Choosing N-representability conditions beyond P, Q and G: 7 electrons in 6 orbitals of the isocyanato radical with its N–C–O angle at 180°

The isocyanato radical (CNO, SMILES [N]=C=O), with its N–C–O angle set to 180°. It lies in the xy plane. Bond lengths in Å: N–C 1.20; C–O 1.16. We keep 7 electrons in 6 localized ROHF/cc-pVDZ orbitals of the doublet, and freeze the other 14. Filled in the mean field: 1 = sp(N), 2 = πz(C–O), 3 = π(N–C). Half filled: 4 = pz(N) − pz(O). Empty: 5 = π*(N–C–O), 6 = πz*(N–C–O).

H = Σ h_pq E_pq + ½ Σ (pq|rs)(E_pq E_rs − δ_qr E_ps), where E_pq = a_p†a_q + b_p†b_q, and a and b annihilate up and down electrons. Our bounds are for this finite model, defined by these rounded integrals, with h_pq = h_qp, (pq|rs) = (qp|rs) = (rs|pq) and all others zero. All energies are in millihartree.
h11 = −3459, h22 = −2642, h33 = −3236, h44 = −3164, h55 = −2648, h66 = −2544, h24 = −265, h26 = 110, h35 = −263, h46 = −288
(11|11) = 763, (11|22) = 238, (11|33) = 535, (11|44) = 542, (11|55) = 421, (11|66) = 390, (22|22) = 593, (22|33) = 312, (22|44) = 340, (22|55) = 429, (22|66) = 481, (33|33) = 570, (33|44) = 506, (33|55) = 486, (33|66) = 435, (44|44) = 552, (44|55) = 440, (44|66) = 449, (55|55) = 530, (55|66) = 488, (66|66) = 528
(12|12) = 2, (13|13) = 58, (14|14) = 66, (15|15) = 41, (16|16) = 34, (23|23) = 4, (24|24) = 68, (25|25) = 10, (26|26) = 110, (34|34) = 23, (35|35) = 124, (36|36) = 11, (45|45) = 10, (46|46) = 110, (56|56) = 19
(11|24) = 81, (11|26) = −14, (11|35) = 157, (11|46) = 163, (22|24) = −88, (22|26) = 55, (22|35) = −75, (22|46) = −105, (33|24) = 73, (33|26) = −48, (33|35) = 71, (33|46) = 79, (44|24) = 62, (44|26) = −13, (44|35) = 75, (44|46) = 97, (55|24) = 22, (55|26) = −40, (55|35) = −28, (55|46) = −5, (66|24) = 10, (66|26) = −38, (66|35) = −36, (66|46) = −28
(12|14) = 10, (12|16) = 6, (13|15) = 46, (14|16) = 45, (23|25) = −4, (23|34) = 7, (23|36) = −2, (23|56) = 7, (24|26) = −66, (24|35) = 25, (24|46) = 52, (25|34) = −1, (25|36) = 6, (25|45) = 2, (25|56) = −5, (26|35) = 27, (26|46) = −5, (34|36) = 6, (34|45) = 9, (34|56) = 13, (35|46) = 89, (36|45) = 10, (36|56) = −4, (45|56) = −1

How cheaply can we bound the energy E of the lowest doublet to within 5? The variational 2-RDM (two-electron reduced density matrix) lower bound, or bootstrap, is a semidefinite program. Its unknowns are the one- and two-body moments (expectation values), and it minimizes ⟨H⟩ under conditions that the true state meets. The moments that it finds, the minimizer, need not be those of any state. They can be taken real, and averaged over spin rotations and the changes of orbitals' signs that leave H unchanged. For an open shell, averaging over rotations makes the program smaller but the bound weaker. We start with the sum rules ⟨N⟩ = 7, ⟨E_pq N⟩ = 7⟨E_pq⟩ and ⟨S²⟩ = ¾, and with ⟨O†O⟩ ≥ 0 for every O that removes two electrons (the P condition), adds two (Q) or moves one (G). At each step we try further conditions, going on to larger ones, up to a limit, if none gains much. We shortlist them by their results, and from that list keep the cheapest that meets the target, or else the cheapest that gains at least nine tenths as much as the best.

For orbital 1, say, α1 = a1†a1, β1 = b1†b1, α1′ = 1 − α1, n1 = E11, m1 = 2 − n1, q1 = n1 − 1, S1 is its spin, and z1, s1 and d1 project on zero, single and double occupation. A configuration lists the number of electrons in each orbital. The upper bound comes from a truncated configuration-interaction (CI) trial state, here CISD (up to two electrons moved from 222100), at −13135.18. Its main configurations, with their weights rounded down, are 222100 92.9%, 212200 1.6%, 212101 1.3%, 220120 1.0%, 202102 0.82%, 221011 0.73%. We build several such states with the help of full CI, which is affordable here, and pick one with a small error. Full CI also guides the search, by showing how much is left to gain. Numbers are computed in floating point unless they are called proved. Proved bounds are rounded outwards. Unproved energies and gains can be off by 1 in their last digit, as we round them so that they add up. Working uses the printed numbers, an expectation value given without working uses the unrounded moments, and a 0 may be a small number rounded.

Step 1. P, Q and G give −13156.01, which leaves a gap of 20.83. We show a few of the moments, rounded, in units of 10⁻³. We mostly pick ones that differ a lot from the trial state's, or that a test below depends on.
moment | meaning | trial state | minimizer
d6 | πz*(N–C–O) doubly occupied | 9 | 24
m3 | holes in π(N–C) | 35 | 85
q4 | excess electrons in orbital 4 | 17 | 67
m3n5 | holes in π(N–C) times electrons in π*(N–C–O) | 54 | 95
n5n6 | electrons in π*(N–C–O) times electrons in πz*(N–C–O) | 9 | 63
S3·S6 | spin correlation of π(N–C) and πz*(N–C–O) | 1 | 9
E53E64 | electrons from π(N–C) to π*(N–C–O) and from orbital 4 to πz*(N–C–O) | −121 | −199
Against the trial state, the minimizer changes the terms of H that move no electrons by +28.5. Among the others, it saves most on moving two electrons from π(N–C) and orbital 4 to π*(N–C–O) and πz*(N–C–O) (−14.3), then an electron from orbital 4 to πz*(N–C–O) (−6.6), then a pair from πz(C–O) to πz*(N–C–O) (−6.6).

To find the numbered tests, we scan thousands of simple inequalities at the minimizer, and pick a few that it breaks, favouring short ones with a large estimated gain.

(1) X = α3′ + α6 − α5 takes integer values, so X(X − 1) ≥ 0.
⟨½X(X − 1)⟩ = ⟨α5 − α3′α5 + α3′α6 − α5α6⟩ = 30 − 29 + 7 − 15 = −7, which is impossible. The trial state gives 1.4.

(2) W = S4·S6 − 2 S3·S6 vanishes unless πz*(N–C–O) has an unpaired electron. If only orbital 4 has one too, W ≥ −¾, and if only 3 has, W ≥ −½. If both have, W is −¼ in the quartet and ¼ ± ½√7 in the doublets. So, rounding down, W ≥ −(9/8) s6.
⟨(9/8) s6 + S4·S6 − 2 S3·S6⟩ = (9/8)(11) + (−19) − 2(9) ≈ −24.6, which is impossible. The trial state gives 22.7.

Erdahl's T1 condition is ⟨O†O + OO†⟩ ≥ 0 for any sum O of products of three annihilators. The three-body terms cancel. T2 is like T1, but for products of a creator followed by two annihilators. T2′ extends T2 by letting each of its two squares add its own single annihilators, on any of the same orbitals, to O. Braces limit O to some orbitals. Three sets in braces give the orbitals for each of O's three factors. Doublet or quartet limits O to that spin. We can ask that a few orbitals have a positive reduced density matrix, with only the electron numbers and spins that the other orbitals can complete. Its higher moments are new unknowns, shared with any other condition on those orbitals.
A condition's cost is its number of Lagrange multipliers: one for an equation or inequality, and r(r + 1)/2 for each spin block with r rows, which makes 2034 for P, Q and G. Its least eigenvalue is that of its matrix at the current minimizer, in the moments' units, with a row for each distinct product of operators. Its gain is the rise in the bound when we add it and solve again. A density matrix has a row for each allowed state. Higher moments are chosen to make the least eigenvalue as large as possible, even where kept conditions share them.
To search for good orbitals for a type of condition, we estimate the gains of many choices, solve with up to three of the most promising, and list the best. Other candidates may just take the orbitals of a numbered test. In all we solve with 14 conditions, and list 8.
condition | cost | least eigenvalue | gain
T1 on {2,4,6} | 37 | −11 | 3.09
quartet T2 on {2,4,6} | 45 | −12 | 2.51
(1) for every choice of orbitals | 60 | – | 1.02
density matrix of {2,4,6} | 104 | −0.99 | 4.56
density matrix of {3,5,6} | 104 | −1.0 | 2.00
density matrix of {3,4,6} | 104 | −1.1 | 1.67
T2′ on {6}†{3,4}{5,6} | 146 | −11 | 2.24
T2 on {6}†{2,3,5}{4,5,6} | 189 | −13 | 2.79
We keep the density matrix of {2,4,6}, and the gap falls to 16.27.

Step 2. The unit is now 10⁻⁴.
moment | meaning | trial state | minimizer
m2m3 | holes in πz(C–O) times holes in π(N–C) | 39 | 599
m2n5 | holes in πz(C–O) times electrons in π*(N–C–O) | 41 | 702
m2n6 | holes in πz(C–O) times electrons in πz*(N–C–O) | 574 | 893
n5n6 | electrons in π*(N–C–O) times electrons in πz*(N–C–O) | 90 | 592
E53E64 | electrons from π(N–C) to π*(N–C–O) and from orbital 4 to πz*(N–C–O) | −1212 | −1817

(3) This tests the amplitude for moving two electrons from πz(C–O) and π*(N–C–O) to π(N–C) and πz*(N–C–O) with the T2 operators u = a6†a3a5, v = b2†a3b3 and w = b6†a3b5, writing (u,v) for ⟨u†v + vu†⟩.
(u,u) = ⟨α3α5α6′ + α3′α5′α6⟩ = ⟨α5 − α3′α5 + α3′α6 − α5α6⟩ = 285 − 281 + 93 − 137 = −40, which is already impossible
(v,v) = ⟨β2′α3β3 + β2α3′β3′⟩ = ⟨β2′ − β2′α3′ − β2′β3′ + α3′β3′⟩ = 407 − 159 − 140 + 168 = 276
(w,w) = ⟨α3β5β6′ + α3′β5′β6⟩ = ⟨β5 − α3′β5 + α3′β6 − β5β6⟩ = 285 − 190 + 139 − 137 = 97
(u,v) = ⟨a6†b3†b2a5⟩ = −80
(u,w) = ⟨a5†b6†b5a6⟩ = 23
(v,w) = ⟨b3†b6†b5b2⟩ = −80
For O = 7u + 2v − w, (O,O) = 49(−40) + 4(276) + 97 + 28(−80) − 14(23) − 4(−80) = −3001, which is impossible. The trial state gives 1337.

(4) X = α4 + β4 + α6 + β6 − β1′ − α2′ − 1 takes integer values, so X(X − 1) ≥ 0.
⟨½X(X − 1)⟩ = ⟨1 + 2 β1′ + 2 α2′ − α4 − β4 − α6 − β6 + β1′α2′ − β1′α4 − β1′β4 − β1′α6 − β1′β6 − α2′α4 − α2′β4 − α2′α6 − α2′β6 + α4β4 + α4α6 + β4α6 + α4β6 + β4β6 + α6β6⟩ = 10000 + 2(66) + 2(407) − 5185 − 5185 − 305 − 305 + 27 − 63 − 63 − 52 − 48 − 311 − 279 − 216 − 230 + 395 + 120 + 214 + 214 + 120 + 147 = −59, which is impossible. The trial state gives 7.1.

We solve with 12 conditions, and list 7.
condition | cost | least eigenvalue | gain
(4) alone | 1 | – | 0.48
(3) with any coefficients | 6 | −59 | 0.64
density matrix of {3,5} | 15 | −4.8 | 0.09
quartet T2 on {2,5,6}†{2,5}{3,5} | 45 | −49 | 0.57
T2′ on {6}†{5}{3,5} | 46 | −78 | 0.47
T2 on {2,4,6}†{3}{3,5} | 51 | −107 | 1.27
T1 on {2,4}{3,5}{2,4,6} | 157 | −112 | 3.17
We keep T1 on {2,4}{3,5}{2,4,6}, and the gap falls to 13.10.

Step 3.
moment | meaning | trial state | minimizer
q4 | excess electrons in orbital 4 | 170 | 424
m2n5 | holes in πz(C–O) times electrons in π*(N–C–O) | 41 | 444
S1·S2 | spin correlation of sp(N) and πz(C–O) | 0 | 19
S1·S6 | spin correlation of sp(N) and πz*(N–C–O) | 0 | 13
E53E64 | electrons from π(N–C) to π*(N–C–O) and from orbital 4 to πz*(N–C–O) | −1212 | −1765

(5) While sp(N) holds one electron, the other orbitals have spin 0 or 1, to make ½ in all. Then S1·S = ½(S² + S1² − (S − S1)²) is ¾ or −¼. So S1·S ≤ ¾ s1.
⟨S1·S⟩ = ⟨¾ s1 + S1·S2 + S1·S3 + S1·S4 + S1·S5 + S1·S6⟩ = ¾(5) + 19 + 8 + 0 + (−2) + 13 ≈ 42
⟨¾ s1 − S1·S⟩ = ¾(5) − 42 ≈ −38, which is impossible. The trial state gives 0.

We solve with 34 conditions, and list 12. From a long list like this one we also drop some at random, but never the best of all.
condition | cost | least eigenvalue | gain
(5) alone | 1 | – | 0.14
(5) for every choice of orbitals | 6 | – | 0.14
T2 on {2,4,6}†{3}{3,5} | 51 | −64 | 1.33
density matrix of {3,5,6} | 104 | −3.8 | 0.96
T2′ on {2,4,6}†{3}{3,5} | 196 | −64 | 1.35
quartet T1 | 210 | −24 | 0.48
density matrices of {1,3,5}, {3,4,5} and {3,5,6} | 312 | −3.8 | 1.84
quartet T2 on {4,5,6}†{2,4,5,6}{3,4,5,6} | 465 | −42 | 1.23
T2 on {2,4,5,6}†{3,4}{3,5} | 484 | −64 | 1.47
density matrix of {3,4,5,6} | 846 | −2.6 | 5.22
T1 on {2,3,4,5,6} | 875 | −51 | 2.12
T2 on {2,4,5,6}†{3,5}{3,4,6} | 1200 | −73 | 1.84
We keep the density matrix of {3,4,5,6}, and the gap falls to 7.88.

Step 4.
moment | meaning | trial state | minimizer
n5 | electrons in π*(N–C–O) | 352 | 512
q4 | excess electrons in orbital 4 | 170 | 305
z1 | sp(N) empty | 26 | 56
S1·S2 | spin correlation of sp(N) and πz(C–O) | 0 | 9
E53 | an electron from π(N–C) to π*(N–C–O) | −512 | −555
Against the trial state, the minimizer changes the terms of H that move no electrons by +18.5. Among the others, it saves most on moving an electron from π(N–C) to π*(N–C–O) (−5.2), then an electron from orbital 4 to πz*(N–C–O) (−3.4), then two electrons from π(N–C) and orbital 4 to π*(N–C–O) and πz*(N–C–O) (−3.3).

(6) The spin of πz(C–O) can couple to sp(N) only while that holds one electron, and S1·S2 is −¾ in a singlet and ¼ in a triplet. So S1·S2 ≤ ¼ s1.
⟨¼ s1 − S1·S2⟩ = ¼(3) − 9 = −8.25, which is impossible. The trial state gives 0.

We solve with 15 conditions, and list 9.
condition | cost | least eigenvalue | gain
(6) alone | 1 | – | 0.06
(6) for every choice of orbitals | 30 | – | 0.07
T2′ on {2,4,6}†{3,5}{3,5} | 259 | −20 | 0.17
quartet T2 on {3,4,5,6}†{2,4,5,6}{3,4,5,6} | 820 | −15 | 0.13
density matrix of {2,3,5,6} | 846 | −1.1 | 0.88
T1 on {2,3,4,5,6} | 875 | −29 | 0.53
all of T1 | 2695 | −40 | 0.89
T2′ on {2,3,5,6}†{2,3}{3,4,5,6} | 2891 | −48 | 0.33
T2′ on {2,3,4,5,6}†{2,3,5}{2,3,4,5,6} | 7705 | −70 | 1.28
We keep T2′ on {2,3,4,5,6}†{2,3,5}{2,3,4,5,6}, and the gap falls to 6.60.

Step 5.
moment | meaning | trial state | minimizer
q4 | excess electrons in orbital 4 | 170 | 320
s4 | orbital 4 singly occupied | 9662 | 9497
z1 | sp(N) empty | 26 | 49
S1·S2 | spin correlation of sp(N) and πz(C–O) | 0 | 6
E53 | an electron from π(N–C) to π*(N–C–O) | −512 | −561

(7) This tests a diagonal element of T2 on sp(N) and πz(C–O), with u = b1†a1b2.
(u,u) = ⟨α1β1′β2 + α1′β1β2′⟩ = ⟨β1′ − α1′β1′ + α1′β2′ − β1′β2′⟩ = 50 − 49 + 4 − 8 = −3, which is impossible. The trial state gives 0.

(8) W = S1·S3 − S1·S2 vanishes unless sp(N) has an unpaired electron. If only orbital 3 has one too, W ≥ −¾, and if only 2 has, W ≥ −¼. If both have, W is 0 in the quartet and ±½√3 in the doublets. So, rounding down, W ≥ −⅞ s1.
⟨⅞ s1 + S1·S3 − S1·S2⟩ = ⅞(2) + (−2) − 6 = −6.25, which is impossible. The trial state gives 0.

We solve with 12 conditions, and list 9.
condition | cost | least eigenvalue | gain
(8) alone | 1 | – | 0.04
density matrix of {1,2} | 15 | −2.8 | 0.04
T2 on {1}†{1}{2,3,5} | 27 | −7.2 | 0.07
density matrix of {1,2,3} | 104 | −0.71 | 0.04
quartet T1 | 210 | 5.1 | 0.00
density matrix of {1,2,3,5} | 846 | −0.21 | 0.22
T1 on {2,3,4,5,6} | 875 | −3.2 | 0.05
all of T1 | 2695 | −12 | 0.25
T2′ on {2,3,4,5,6}†{1,3,4,6}{1,2,3,4,5,6} | 17363 | −31 | 1.09
The last addition has cut the gain of T1 on {2,3,4,5,6} from 0.53 to 0.05. We keep T2′ on {2,3,4,5,6}†{1,3,4,6}{1,2,3,4,5,6}, and the gap falls to 5.51.

We stop here, as the conditions have grown too costly.

These five additions cost 26175, and fall short of the target. Leaving out each addition in turn would lose 0.48, 0.01, 0.45, 0.19 and 1.09. For comparison, P, Q and G would leave 10.89 with all of T1 at a cost of 2695, or 4.52 with all of T2′ at a cost of 30201.

For the member of the multiplet with Sz = S, which S₊ annihilates, instead of the average over rotations, P, Q and G alone would cost 5772 and leave an energy gap of 9.00.

For the conditions that we kept, the Lagrange multipliers write H as a constant plus terms with nonnegative expectation values (a sum-of-squares certificate, too long to print). Rounding them and the trial state, checking in exact arithmetic and rounding the result outwards proves −13140.70 ≤ E ≤ −13135.17.
Evaluating the certificate in the trial state shows where the remaining gap is, rounded so as to add up: 0.09 in P, 0.54 in Q, 1.00 in G, 0.22 in the density matrix of {2,4,6}, 0.11 in T1 on {2,4}{3,5}{2,4,6}, 0.24 in the density matrix of {3,4,5,6}, 1.07 in T2′ on {2,3,4,5,6}†{2,3,5}{2,3,4,5,6} and 2.24 in T2′ on {2,3,4,5,6}†{1,3,4,6}{1,2,3,4,5,6}. Full CI gives −13138.70, so 3.52 of the gap is the trial state's own error.